Two proposed lower bounds for BLi⁷⁺ at R = 0.36

In atomic units and in the continuum, h = −∇²/2 − 5/r₁ − 3/r₂, with the centres fixed 0.36 apart. E is its lowest level.
Test these claims.
(a) Each centre binds the electron by at most its own 1s energy, so E ≥ −25/2 − 9/2.
(b) By Teller's theorem the total energy, with the repulsion 15/0.36, is at least that of the separated parts, so E ≥ −25/2 − 15/0.36.

Final and intermediate bounds are rounded outwards (lower ones down, upper ones up) unless marked otherwise, with their coefficients and those of P rounded in the safe direction. The gap comes from the printed bounds.

1. A bound that holds. Put ξ = (r₁ + r₂)/0.36, η = (r₂ − r₁)/0.36, x = (1 − η)/2 and ψ = (ξ + c)^σ·e^(βη − pξ)P(x), with σ = 2.88/(2p) − 1. Then hψ/ψ + 2p²/0.36² = (GP/P − f)/(2r₁r₂), where y = 1/(ξ + c),
f = σ[2pc + σ + 1 − 2(p(c² − 1) + cσ)y + (σ − 1)(c² − 1)y²] and GP = x(1 − x)(4(p² − β²)P + 4βP′ − P″) + (1 − 2x)((2β − 0.72)P − P′).
By Barta's inequality, P > 0 and GP ≥ P·max f prove that h is at least −2p²/R², with R the distance between the centres. P comes from the power series, and a polynomial is nonnegative on [0, 1] if its coefficients' running sums are.
At p = 1.18, σ = 2.88/2.36 − 1 ≈ 0.22034, and c = 0.9 gives f ≤ 0.737 + 0.012y + 0.033y² ≤ 0.753 for 0 < y ≤ 1/1.9.
With β = 0.4, P = 1 − 0.673x + 0.699x² − 0.123x³ + 0.152x⁴ has GP − 0.753P = 0.003729x + 0.0046322x² − 0.0008498x³ + 0.4684528x⁴ + 0.35852x⁵ − 0.7492992x⁶, with running sums 0, 0.003729, 0.0083612, 0.0075114, 0.4759642, 0.8344842, 0.085185.
So E ≥ −2·1.18²/0.36² = −3481/162 ≥ −21.488.

2. A trial state. Take e^(−1.1ξ)Y with Y = 1 + 0.5η + 0.3η². The volume element is (ξ² − η²)dξ dη. So for charges Z₁ and Z₂ and a decay rate w in ξ, ⟨h⟩ = 2⟨w²(ξ² − 1) + (1 − η²)Y′²/Y² − R(Z₁ + Z₂)ξ − R(Z₁ − Z₂)η⟩/(R²⟨ξ² − η²⟩), with separate averages over ξ and η. The weight e^(−2.2ξ) on ξ > 1 gives ⟨ξ⟩ = 16/11 and ⟨ξ²⟩ = 281/121. Also
Y² = 1 + η + 0.85η² + 0.3η³ + 0.09η⁴ and (1 − η²)Y′² = 0.25 + 0.6η + 0.11η² − 0.6η³ − 0.36η⁴.
The weight Y² has mean 488/375 on |η| < 1, and gives ⟨η⟩ = 295/976, ⟨η²⟩ = 1355/3416 and ⟨(1 − η²)Y′²/Y²⟩ = 161/976. So
⟨h⟩ ≈ 2(1.1²·1.322314 + 0.1649590 − 2.88·1.454545 − 0.72·0.3022541)/(0.36²(2.322314 − 0.3966628)), and ⟨h⟩ ≤ −21.170.

3. The claims.
(a) comes to −17, and is false: the trial state lies at least 4.17 below it. Each 1s energy uses the whole kinetic energy, and h has it only once.
(b) comes to −54.166 (rounded up). That's true, as E ≥ −21.488, but the argument fails. Teller's theorem is about the Thomas–Fermi functional, not the Schrödinger equation.

Result: −21.488 ≤ E ≤ −21.17. The gap is 1.5% of the trial state's total binding, 21.17.